Raising a lower bound one three-body moment at a time: one C–C π bond and one C–C σ bond of allylamine with its C2–C3 bond stretched to 3.20 Å

Allylamine (C₃H₇N, SMILES C=CCN, with its heavy atoms numbered from the left), with its C2–C3 bond stretched from 1.50 to 3.20 Å. Bond lengths in Å: C1–C2 1.32. We keep 4 electrons in 4 atom-centred combinations of RHF/6-31G orbitals, and freeze the other 28. They are 1 = sp(C2→C3), 2 = sp(C3→C2), 3 = p(C1), 4 = p(C2).

Let a_p and b_p remove an up and a down electron from orbital p, and E_pq = a_p†a_q + b_p†b_q. Then H = Σ h_pq E_pq + ½ Σ (pq|rs) (E_pq E_rs − δ_qr E_ps) is defined by these rounded integrals, with h_pq = h_qp and (pq|rs) = (qp|rs) = (rs|pq). Any others are set to zero. That can drop small repulsion integrals. With that and the rounding, this H is only a model of the active space. Energies are in millihartree.
h11 = −1453, h22 = −889, h33 = −1127, h44 = −1375, h12 = −82, h14 = 1, h34 = −132
(11|11) = 593, (11|22) = 235, (11|33) = 285, (11|44) = 516, (22|22) = 540, (22|33) = 148, (22|44) = 192, (33|33) = 605, (33|44) = 329, (44|44) = 613
(12|12) = 7, (13|13) = 2, (14|14) = 50, (24|24) = 2, (34|34) = 6
(11|12) = 3, (11|34) = −14, (22|12) = −9, (22|34) = −2, (33|12) = −3, (33|34) = −13, (44|12) = −3, (44|34) = −13
(13|14) = −4, (14|24) = 3

E₀ is the lowest energy of this finite-basis H for N↑ = 2 up and N↓ = 2 down electrons. Write u_p = a_p†a_p and d_p = b_p†b_p for the occupations. ⟨H⟩ is linear in the moments, the expectation values of normal-ordered products, which make up the reduced density matrices (RDMs). As H is real, we can take the state to be real, so that a product and its adjoint have the same moment. We also average every state over exchanging up and down, so that ⟨d1⟩ = ⟨u1⟩ and so on. Minimizing ⟨H⟩ over all values of the moments that meet a chosen set of necessary conditions is a semidefinite program, and gives a lower bound (the variational 2-RDM method, or bootstrap).

The N-representability conditions that we impose are:
- Sum rules: ⟨(N↑ − 2)X⟩ = ⟨(N↓ − 2)X⟩ = 0, where X is 1, a_p†a_q or b_p†b_q.
- Products of occupations have the moments of some probability distribution over determinants. Any other moment has the box bounds ±0.5.
- The square O†O has ⟨O†O⟩ ≥ 0 for every real combination O of the operators in a chosen basis, so that their moment matrix ⟨A†B⟩ is positive semidefinite. It has a block for each way of changing N↑ and N↓, up to exchanging them: a†a (with b†b and 1), a†b, aa, ba, a†a†, a†b†, a and a†. Complete blocks give the P (pair), Q (hole pair) and G (particle–hole) conditions.

This H is small enough to diagonalize, so we do that first. To make a trial state, we take the main kets of the exact lowest state, and optimize and round their amplitudes. This trial state, which we don't normalize, gives an upper bound. In its kets, pq creates the singlet pair a_p†b_q† + a_q†b_p†, and pp creates a_p†b_p†.
ψ = 50|12 34⟩ + 31|12 33⟩ + 30|12 44⟩ + 27|11 34⟩ + 23|11 33⟩ + 17|22 34⟩ + 15|11 44⟩ + 13|22 44⟩ + 9|22 33⟩ + 6|14 23⟩
Its energy is U ≈ −3451.533, and its correlation energy, counted from the determinant of its most occupied natural orbitals, is 92. The orbitals hold 1.09, 0.91, 1.02 and 0.98 electrons. By the gap we mean U minus the lower bound, and by a gain or loss a rise or fall of the lower bound.

Let T be a product that moves one or two electrons, and let Π project on a pattern of occupations of some spin orbitals that T leaves alone, its spectators. The Cauchy–Schwarz inequality gives |⟨ΠT⟩| ≤ √(⟨ΠT†T⟩⟨ΠTT†⟩), which is the condition from a 2×2 moment matrix. For T = a1†a2, say, T†T = u2(1 − u1) and TT† = u1(1 − u2). So the right side has the probabilities of the determinants that ΠT acts on and leads to, and our distribution gives both. With one spectator for a T that moves two electrons, or two for a T that moves one, the left sides for all the patterns share a single new three-body moment z: the average of T times the spectators' occupations. Each confines z to an interval, and if the intervals don't meet, the minimizer is ruled out.

We start with these operators in the basis:
Complete blocks: aa, ba, a†a†, a†b†
The bound is then −3492.1.

At each step we add one three-body moment with its inequalities. A candidate's conflict is the highest lower end of its intervals minus the lowest upper end, which is never positive in a true state. We work it out for every new moment whose patterns can all occur. Where it is positive, we shortlist the moments with the largest conflicts, the best by a cheap score that uses ψ, and a few at random. We try each candidate by solving again, and keep the best. Those that we show or work through are picked afterwards: the winner, and a random sample of the others. Choices are made before rounding, and ties or very near ties are broken arbitrarily. Gains, losses and computed bounds follow from the rounded gaps, so a very small gain or loss shows as zero. Moments, matrix entries, weights and other diagnostics are each rounded from unrounded values, so they can disagree in the last digits, or show as zero when small. Numbers are computed in floating point unless they are called proved. Proved bounds are rounded outwards, and the windows between them come from the printed numbers, as do percentages. By the minimizer we mean the optimal moments, taken near their analytic centre if they aren't unique.

Step 1. The gap is 40.6. We try 19 candidates, and show 10.
The off-diagonal moments that lower the minimizer's energy most, relative to ψ, are ⟨a1†a2⟩ = 0.44 (0.38 in ψ; coefficient −328 in ⟨H⟩, counting every term with this moment) and ⟨a3†a4⟩ = 0.458 (0.454 in ψ; coefficient −528 in ⟨H⟩).
The minimizer's likeliest determinants, leaving out mirror images, have these probabilities (and in ψ): u1u4d2d3 0.18 (0.16), u1u3d2d4 0.17 (0.12), u1u3d1d3 0.16 (0.034), u2u4d2d4 0.067 (0.011), u1u4d2d4 0.016 (0.057), u3u4d3d4 0.015 (0.0000), u1u2d1d2 0.015 (0.0000).
(a) Take T = a3†a4 and z = ⟨u2d3T⟩. The minimizer has ⟨T⟩ = 0.458 (0.454 in ψ; coefficient −528 in ⟨H⟩), ⟨u2T⟩ = 0.201 (0.206 in ψ; coefficient −8 in ⟨H⟩) and ⟨d3T⟩ = 0.252 (0.235 in ψ; coefficient −52 in ⟨H⟩).
For u2 = 1 and d3 = 1, |z| ≤ √(0.17 × 0) = 0.000.
For u2 = 1 and d3 = 0, |⟨u2T⟩ − z| ≤ √(0.0833 × 0.184) = 0.124, so 0.077 ≤ z ≤ 0.325.
For u2 = 0 and d3 = 1, |⟨d3T⟩ − z| ≤ √(0.184 × 0.1576) = 0.170, so 0.082 ≤ z ≤ 0.422.
For u2 = 0 and d3 = 0, |⟨T⟩ − ⟨u2T⟩ − ⟨d3T⟩ + z| ≤ √(0.0163 × 0.173) = 0.053, so −0.058 ≤ z ≤ 0.048.
The conflict is 0.082, and adding z gains 11.2.
(b) Take T = a1†b4†b3a2 and z = ⟨d1T⟩. The minimizer has ⟨T⟩ = 0.172 (0.153 in ψ; coefficient 0 in ⟨H⟩).
For d1 = 1, |z| ≤ √(0.17 × 0) = 0.000.
For d1 = 0, |⟨T⟩ − z| ≤ √(0 × 0.19) = 0.000, so 0.172 ≤ z ≤ 0.172.
The conflict is 0.172, and adding z gains 11.4.
Other candidates:
T | spectators | conflict | gain
a1†a2 | u3, d1 | 0.11 | 12.5
a1†a2 | u3, d2 | 0.11 | 12.6
a1†a2 | u4, d2 | 0.11 | 12.6
a3†a4 | u1, d4 | 0.083 | 11.1
a3†a4 | d1, d4 | 0.089 | 13.2
a3†a4 | d2, d3 | 0.089 | 13.3
a3†a4 | d2, d4 | 0.087 | 12.6
a1†b4†b3a2 | u4 | 0.12 | 5.8
We keep T = a3†a4 with spectators d2 and d3.

Step 2. The gap is 27.25. We try 18 candidates, and show 6.
(a) Take T = a3†a4 and z = ⟨u1d3T⟩. The minimizer has ⟨T⟩ = 0.448 (0.454 in ψ; coefficient −528 in ⟨H⟩), ⟨u1T⟩ = 0.240 (0.248 in ψ; coefficient −40 in ⟨H⟩) and ⟨d3T⟩ = 0.238 (0.235 in ψ; coefficient −52 in ⟨H⟩).
For u1 = 1 and d3 = 1, |z| ≤ √(0.1197 × 0.148) = 0.133.
For u1 = 1 and d3 = 0, |⟨u1T⟩ − z| ≤ √(0.0276 × 0.242) = 0.082, so 0.158 ≤ z ≤ 0.322.
For u1 = 0 and d3 = 1, |⟨d3T⟩ − z| ≤ √(0.232 × 0.0222) = 0.072, so 0.166 ≤ z ≤ 0.310.
For u1 = 0 and d3 = 0, |⟨T⟩ − ⟨u1T⟩ − ⟨d3T⟩ + z| ≤ √(0.0995 × 0.109) = 0.104, so −0.074 ≤ z ≤ 0.134.
The conflict is 0.033, and adding z gains 6.46.
(b) Take T = a1†b3†b1a3 and z = ⟨u4T⟩. The minimizer has ⟨T⟩ = 0.102 (0.04 in ψ; coefficient 4 in ⟨H⟩).
For u4 = 1, |z| ≤ √(0 × 0.11) = 0.000.
For u4 = 0, |⟨T⟩ − z| ≤ √(0.11 × 0) = 0.000, so 0.102 ≤ z ≤ 0.102.
The conflict is 0.102, and adding z gains 3.68.
Other candidates:
T | spectators | conflict | gain
a1†a2 | u3, d1 | 0.067 | 12.27
a1†a2 | u4, d2 | 0.068 | 12.03
a1†a2 | d2, d3 | 0.031 | 4.26
a3†a4 | u2, d4 | 0.033 | 6.44
We keep T = a1†a2 with spectators u3 and d1.

Step 3. The gap is 14.98. We try 17 candidates, and show 9.
Off the diagonal, the energy is lowered most by ⟨a1†b4†b1a4⟩ = −0.10 (−0.03 in ψ; coefficient 100 in ⟨H⟩), ⟨a1†a2⟩ = 0.387 (0.380 in ψ; coefficient −328 in ⟨H⟩), ⟨a1†b1†b4a4⟩ = −0.022 (0.000 in ψ; coefficient 100 in ⟨H⟩) and ⟨u1a3†a4⟩ = 0.272 (0.248 in ψ; coefficient −40 in ⟨H⟩).
(a) Take T = a1†b3†b2a4 and z = ⟨d1T⟩. The minimizer has ⟨T⟩ = 0.103 (0.01 in ψ; coefficient 0 in ⟨H⟩).
For d1 = 1, |z| ≤ √(0 × 0.078) = 0.000.
For d1 = 0, |⟨T⟩ − z| ≤ √(0.039 × 0) = 0.000, so 0.103 ≤ z ≤ 0.103.
The conflict is 0.103, and adding z gains 2.49.
(b) Take T = a1†b4†b1a4 and z = ⟨u2T⟩. The minimizer has ⟨T⟩ = −0.100 (−0.03 in ψ; coefficient 100 in ⟨H⟩).
For u2 = 1, |z| ≤ √(0.16 × 0) = 0.000.
For u2 = 0, |⟨T⟩ − z| ≤ √(0 × 0.16) = 0.000, so −0.100 ≤ z ≤ −0.100.
The conflict is 0.100, and adding z gains 5.46.
Other candidates:
T | spectators | conflict | gain
a3†a4 | u1, d3 | 0.026 | 0.81
a2†b2†b4a4 | u3 | 0.019 | 0.47
a1†b3†b1a3 | u2 | 0.12 | 3.27
a1†b3†b1a3 | u4 | 0.12 | 3.27
a1†b3†b2a4 | u3 | 0.10 | 2.28
a1†b4†b1a4 | u3 | 0.10 | 5.46
a2†b4†b2a4 | u3 | 0.061 | 0.62
We keep T = a1†b4†b1a4 with spectator u2.

Step 4. The gap is 9.52. We try 19 candidates, and show 11.
The minimizer's likeliest determinants, leaving out mirror images, have these probabilities (and in ψ): u1u4d2d3 0.17 (0.16), u1u3d2d4 0.15 (0.12), u1u3d1d3 0.085 (0.034), u2u4d2d4 0.047 (0.011), u1u4d2d4 0.039 (0.057), u1u3d2d3 0.033 (0.061), u1u3d1d4 0.028 (0.046).
(a) Take T = a1†a2 and z = ⟨d2d3T⟩. The minimizer has ⟨T⟩ = 0.387 (0.380 in ψ; coefficient −328 in ⟨H⟩), ⟨d2T⟩ = 0.149 (0.144 in ψ; coefficient −36 in ⟨H⟩) and ⟨d3T⟩ = 0.171 (0.193 in ψ; coefficient −12 in ⟨H⟩).
For d2 = 1 and d3 = 1, |z| ≤ √(0.0129 × 0.199) = 0.051.
For d2 = 1 and d3 = 0, |⟨d2T⟩ − z| ≤ √(0.0465 × 0.190) = 0.094, so 0.055 ≤ z ≤ 0.243.
For d2 = 0 and d3 = 1, |⟨d3T⟩ − z| ≤ √(0.184 × 0.1132) = 0.144, so 0.027 ≤ z ≤ 0.315.
For d2 = 0 and d3 = 0, |⟨T⟩ − ⟨d2T⟩ − ⟨d3T⟩ + z| ≤ √(0.205 × 0.0425) = 0.093, so −0.160 ≤ z ≤ 0.026.
The conflict is 0.029, and adding z gains 0.32.
(b) Take T = a1†b2†b4a3 and z = ⟨u2T⟩. The minimizer has ⟨T⟩ = 0.066 (0.00 in ψ; coefficient 0 in ⟨H⟩).
For u2 = 1, |z| ≤ √(0.17 × 0) = 0.000.
For u2 = 0, |⟨T⟩ − z| ≤ √(0 × 0.17) = 0.000, so 0.066 ≤ z ≤ 0.066.
The conflict is 0.066, and adding z gains 0.72.
Other candidates:
T | spectators | conflict | gain
a1†a2 | d1, d3 | 0.028 | 0.28
a3†a4 | u1, d3 | 0.022 | 0.67
a3†a4 | u1, d4 | 0.022 | 0.67
a3†a4 | u2, d3 | 0.022 | 0.67
a3†a4 | u2, d4 | 0.022 | 0.67
a1†b1†b4a4 | u3 | 0.024 | 0.49
a1†b2†b3a4 | u3 | 0.066 | 0.72
a1†b2†b4a4 | u3 | 0.0065 | 0.07
a1†b4†b2a4 | u3 | 0.025 | 0.13
We keep T = a1†b2†b4a3 with spectator u2.

Step 5. The gap is 8.80. We try 18 candidates, and show 8.
Off the diagonal, the energy is lowered most by ⟨a1†a2⟩ = 0.385 (0.380 in ψ; coefficient −328 in ⟨H⟩), ⟨u1a3†a4⟩ = 0.272 (0.248 in ψ; coefficient −40 in ⟨H⟩), ⟨a1†b4†b1a4⟩ = −0.043 (−0.034 in ψ; coefficient 100 in ⟨H⟩) and ⟨a1†b1†b4a4⟩ = −0.009 (0.000 in ψ; coefficient 100 in ⟨H⟩).
(a) Take T = a1†b2†b4a4 and z = ⟨u2T⟩. The minimizer has ⟨T⟩ = −0.027 (0.000 in ψ; coefficient 12 in ⟨H⟩).
For u2 = 1, |z| ≤ √(0.040 × 0.000030) = 0.001.
For u2 = 0, |⟨T⟩ − z| ≤ √(0.000032 × 0.033) = 0.001, so −0.028 ≤ z ≤ −0.026.
The conflict is 0.025, and adding z gains 0.32.
(b) Take T = a1†b4†b3a2 and z = ⟨d2T⟩. The minimizer has ⟨T⟩ = 0.178 (0.153 in ψ; coefficient 0 in ⟨H⟩).
For d2 = 1, |z| ≤ √(0.0129 × 0.191) = 0.050.
For d2 = 0, |⟨T⟩ − z| ≤ √(0.183 × 0.0423) = 0.088, so 0.090 ≤ z ≤ 0.266.
The conflict is 0.040, and adding z gains 0.12.
Other candidates:
T | spectators | conflict | gain
a1†a2 | d1, d3 | 0.030 | 0.26
a1†a2 | d1, d4 | 0.028 | 0.25
a1†a2 | d2, d4 | 0.028 | 0.29
a3†a4 | u1, d4 | 0.022 | 0.69
a3†a4 | u2, d4 | 0.022 | 0.69
a1†b4†b3a2 | d1 | 0.040 | 0.12
We keep T = a3†a4 with spectators u1 and d4.

Step 6. The gap is 8.11. We try 19 candidates, and show 9.
Take T = a1†b1†b4a3 and z = ⟨d2T⟩. The minimizer has ⟨T⟩ = 0.023 (0.000 in ψ; coefficient −16 in ⟨H⟩).
For d2 = 1, |z| ≤ √(0 × 0.000033) = 0.000.
For d2 = 0, |⟨T⟩ − z| ≤ √(0.000034 × 0.027) = 0.001, so 0.022 ≤ z ≤ 0.024.
The conflict is 0.022, and adding z gains 0.50.
Other candidates:
T | spectators | conflict | gain
a1†a2 | d1, d3 | 0.029 | 0.43
a1†a2 | d2, d4 | 0.027 | 0.46
a1†a3 | u2, d4 | 0.00047 | 0.00
a3†a4 | d1, d2 | 0.0023 | 0.13
a1†a4†a3a2 | d1 | 0.035 | 0.00
a1†b2†b4a4 | u3 | 0.025 | 0.33
a1†b2†b4a4 | d3 | 0.025 | 0.27
a1†b4†b3a2 | d1 | 0.040 | 0.11
We keep T = a1†b1†b4a3 with spectator d2.

Step 7. The gap is 7.61. We try 17 candidates, and show 6.
Off the diagonal, the energy is lowered most by ⟨a1†a2⟩ = 0.385 (0.380 in ψ; coefficient −328 in ⟨H⟩), ⟨a1†b4†b1a4⟩ = −0.043 (−0.034 in ψ; coefficient 100 in ⟨H⟩), ⟨a1†b1†b4a4⟩ = −0.008 (0.000 in ψ; coefficient 100 in ⟨H⟩) and ⟨a1†b2†b1a2⟩ = 0.35 (0.40 in ψ; coefficient 14 in ⟨H⟩).
The minimizer's likeliest determinants, leaving out mirror images, have these probabilities (and in ψ): u1u4d2d3 0.17 (0.16), u1u3d2d4 0.15 (0.12), u1u3d1d3 0.084 (0.034), u1u4d2d4 0.044 (0.057), u2u4d2d4 0.043 (0.011), u1u3d2d3 0.033 (0.061), u1u3d1d4 0.030 (0.046).
(a) Take T = a1†a2 and z = ⟨d1d3T⟩. The minimizer has ⟨T⟩ = 0.385 (0.380 in ψ; coefficient −328 in ⟨H⟩), ⟨d1T⟩ = 0.239 (0.2356 in ψ; coefficient 12 in ⟨H⟩) and ⟨d3T⟩ = 0.170 (0.193 in ψ; coefficient −12 in ⟨H⟩).
For d1 = 1 and d3 = 1, |z| ≤ √(0.181 × 0.1138) = 0.144.
For d1 = 1 and d3 = 0, |⟨d1T⟩ − z| ≤ √(0.210 × 0.0407) = 0.092, so 0.147 ≤ z ≤ 0.331.
For d1 = 0 and d3 = 1, |⟨d3T⟩ − z| ≤ √(0.0140 × 0.199) = 0.053, so 0.117 ≤ z ≤ 0.223.
For d1 = 0 and d3 = 0, |⟨T⟩ − ⟨d1T⟩ − ⟨d3T⟩ + z| ≤ √(0.0433 × 0.192) = 0.091, so −0.067 ≤ z ≤ 0.115.
The conflict is 0.032, and adding z gains 0.29.
(b) Take T = a1†b2†b3a4 and z = ⟨u2T⟩. The minimizer has ⟨T⟩ = 0.034 (0.000 in ψ; coefficient 0 in ⟨H⟩).
For u2 = 1, |z| ≤ √(0.15 × 0.000056) = 0.003.
For u2 = 0, |⟨T⟩ − z| ≤ √(0.000085 × 0.15) = 0.004, so 0.030 ≤ z ≤ 0.038.
The conflict is 0.027, and adding z gains 0.35.
Other candidates:
T | spectators | conflict | gain
a1†a4†a3a2 | d2 | 0.035 | 0.00
a1†b2†b3a4 | u3 | 0.028 | 0.35
a1†b3†b2a3 | u2 | 0.017 | 0.02
a1†b4†b3a2 | d1 | 0.042 | 0.14
We keep T = a1†b2†b3a4 with spectator u2.

Step 8. The gap is 7.26. We try 13 candidates, and show 9.
(a) Take T = a1†a2 and z = ⟨d2d3T⟩. The minimizer has ⟨T⟩ = 0.385 (0.380 in ψ; coefficient −328 in ⟨H⟩), ⟨d2T⟩ = 0.146 (0.1443 in ψ; coefficient −36 in ⟨H⟩) and ⟨d3T⟩ = 0.170 (0.193 in ψ; coefficient −12 in ⟨H⟩).
For d2 = 1 and d3 = 1, |z| ≤ √(0.0149 × 0.199) = 0.054.
For d2 = 1 and d3 = 0, |⟨d2T⟩ − z| ≤ √(0.0417 × 0.192) = 0.089, so 0.057 ≤ z ≤ 0.235.
For d2 = 0 and d3 = 1, |⟨d3T⟩ − z| ≤ √(0.181 × 0.1130) = 0.143, so 0.027 ≤ z ≤ 0.313.
For d2 = 0 and d3 = 0, |⟨T⟩ − ⟨d2T⟩ − ⟨d3T⟩ + z| ≤ √(0.210 × 0.0413) = 0.093, so −0.162 ≤ z ≤ 0.024.
The conflict is 0.033, and adding z gains 0.29.
(b) Take T = a1†b4†b2a4 and z = ⟨u2T⟩. The minimizer has ⟨T⟩ = −0.035 (0.00 in ψ; coefficient 12 in ⟨H⟩).
For u2 = 1, |z| ≤ √(0.00033 × 0.0031) = 0.001.
For u2 = 0, |⟨T⟩ − z| ≤ √(0.0032 × 0.028) = 0.009, so −0.044 ≤ z ≤ −0.026.
The conflict is 0.025, and adding z gains 0.13.
Other candidates:
T | spectators | conflict | gain
a1†a2 | d1, d3 | 0.032 | 0.28
a1†a2 | d1, d4 | 0.032 | 0.28
a1†a2 | d2, d4 | 0.032 | 0.29
a1†b2†b1a4 | u3 | 0.022 | 0.02
a1†b3†b4a3 | u2 | 0.023 | 0.02
a1†b4†b2a4 | u3 | 0.025 | 0.13
a1†b4†b3a2 | d1 | 0.039 | 0.12
We keep T = a1†a2 with spectators d2 and d3.

Step 9. The gap is 6.97. We try 17 candidates, and show 9.
Off the diagonal, the energy is lowered most by ⟨a1†b4†b1a4⟩ = −0.045 (−0.034 in ψ; coefficient 100 in ⟨H⟩), ⟨a1†a2⟩ = 0.3831 (0.3800 in ψ; coefficient −328 in ⟨H⟩), ⟨a1†b2†b1a2⟩ = 0.35 (0.40 in ψ; coefficient 14 in ⟨H⟩) and ⟨a1†b1†b4a4⟩ = −0.004 (0.000 in ψ; coefficient 100 in ⟨H⟩).
(a) Take T = a2†a4 and z = ⟨u1d1T⟩. The minimizer has ⟨T⟩ = 0.0107 (0.000 in ψ; coefficient 0 in ⟨H⟩), ⟨u1T⟩ = 0.0142 (0.000 in ψ; coefficient 0 in ⟨H⟩) and ⟨d1T⟩ = 0.0049 (0.000 in ψ; coefficient 0 in ⟨H⟩).
For u1 = 1 and d1 = 1, |z| ≤ √(0.041 × 0.000070) = 0.0017.
For u1 = 1 and d1 = 0, |⟨u1T⟩ − z| ≤ √(0.2005 × 0.00326) = 0.0256, so −0.0114 ≤ z ≤ 0.0398.
For u1 = 0 and d1 = 1, |⟨d1T⟩ − z| ≤ √(0.00326 × 0.1898) = 0.0249, so −0.0200 ≤ z ≤ 0.0298.
For u1 = 0 and d1 = 0, |⟨T⟩ − ⟨u1T⟩ − ⟨d1T⟩ + z| ≤ √(0.00014 × 0.015) = 0.0014, so 0.0070 ≤ z ≤ 0.0098.
The conflict is 0.0053, and adding z gains 0.00.
(b) Take T = a1†b1†b2a2 and z = ⟨u3T⟩. The minimizer has ⟨T⟩ = 0.0927 (0.084 in ψ; coefficient 14 in ⟨H⟩).
For u3 = 1, |z| ≤ √(0.01463 × 0.1143) = 0.0409.
For u3 = 0, |⟨T⟩ − z| ≤ √(0.0424 × 0.04122) = 0.0418, so 0.0509 ≤ z ≤ 0.1345.
The conflict is 0.0100, and adding z gains 0.21.
Other candidates:
T | spectators | conflict | gain
a1†b2†b1a4 | u2 | 0.021 | 0.01
a1†b2†b1a4 | u3 | 0.021 | 0.01
a1†b2†b3a2 | d1 | 0.020 | 0.01
a1†b2†b3a2 | d4 | 0.020 | 0.01
a1†b3†b4a3 | u4 | 0.024 | 0.01
a1†b4†b3a2 | d1 | 0.058 | 0.08
a1†b4†b3a2 | d2 | 0.058 | 0.08
We keep T = a1†b1†b2a2 with spectator u3.

Step 10. The gap is 6.76. We try 15 candidates, and show 9.
The minimizer's likeliest determinants, leaving out mirror images, have these probabilities (and in ψ): u1u3d2d4 0.16 (0.12), u1u4d2d3 0.16 (0.16), u1u3d1d3 0.088 (0.034), u1u4d2d4 0.043 (0.057), u2u4d2d4 0.042 (0.011), u1u3d2d3 0.031 (0.061), u1u3d1d4 0.028 (0.046).
(a) Take T = a1†b3†b2a3 and z = ⟨d1T⟩. The minimizer has ⟨T⟩ = 0.031 (−0.004 in ψ; coefficient 0 in ⟨H⟩).
For d1 = 1, |z| ≤ √(0.0033 × 0.028) = 0.010.
For d1 = 0, |⟨T⟩ − z| ≤ √(0.00012 × 0.0033) = 0.001, so 0.030 ≤ z ≤ 0.032.
The conflict is 0.020, and adding z gains 0.01.
(b) Take T = a1†b4†b3a2 and z = ⟨d1T⟩. The minimizer has ⟨T⟩ = 0.203 (0.15 in ψ; coefficient 0 in ⟨H⟩).
For d1 = 1, |z| ≤ √(0.189 × 0.0416) = 0.089.
For d1 = 0, |⟨T⟩ − z| ≤ √(0.0158 × 0.201) = 0.056, so 0.147 ≤ z ≤ 0.259.
The conflict is 0.058, and adding z gains 0.07.
Other candidates:
T | spectators | conflict | gain
a1†a4†a3a2 | d2 | 0.028 | 0.00
a1†b1†b4a4 | u2 | 0.0020 | 0.02
a1†b3†b1a3 | u4 | 0.0084 | 0.01
a1†b3†b2a3 | d4 | 0.021 | 0.01
a1†b3†b4a3 | u2 | 0.00046 | 0.00
a1†b4†b2a3 | d1 | 0.018 | 0.02
a1†b4†b2a3 | d3 | 0.018 | 0.02
We keep T = a1†b4†b3a2 with spectator d1.

With 10 three-body moments, the bound is −3458.22 and the gap is 6.69. We stop here to keep the program small. This is what each of the earlier moments is now worth:
T | spectators | gain when added | loss if removed now
a3†a4 | d2, d3 | 13.3 | 2.88
a1†a2 | u3, d1 | 12.27 | 0.71
a1†b4†b1a4 | u2 | 5.46 | 4.97
a1†b2†b4a3 | u2 | 0.72 | 0.01
a3†a4 | u1, d4 | 0.69 | 0.69
a1†b1†b4a3 | d2 | 0.50 | 0.16
a1†b2†b3a4 | u2 | 0.35 | 0.00
a1†a2 | d2, d3 | 0.29 | 0.13
a1†b1†b2a2 | u3 | 0.21 | 0.20
Adding all the 230 other such moments whose patterns can all occur would leave a gap of 6.56.
For comparison, complete P, Q and G conditions with our distribution over determinants but none of these inequalities would leave a gap of 3.83. Adding the T1 and T2 conditions as well, ⟨O†O + OO†⟩ ≥ 0 for every cubic O, would leave 0.316.

The sum-of-squares certificate for the conditions that we chose, rounded to rational numbers and verified in exact arithmetic, proves E₀ ≥ −3458.22.

With the trial state, we have proved −3458.22 ≤ E₀ ≤ −3451.53, a window of 6.69, or 7.3% of ψ's correlation energy. Our earlier diagonalization gave E₀ ≈ −3451.77, so the lower bound is off by 6.45 and the upper by 0.24.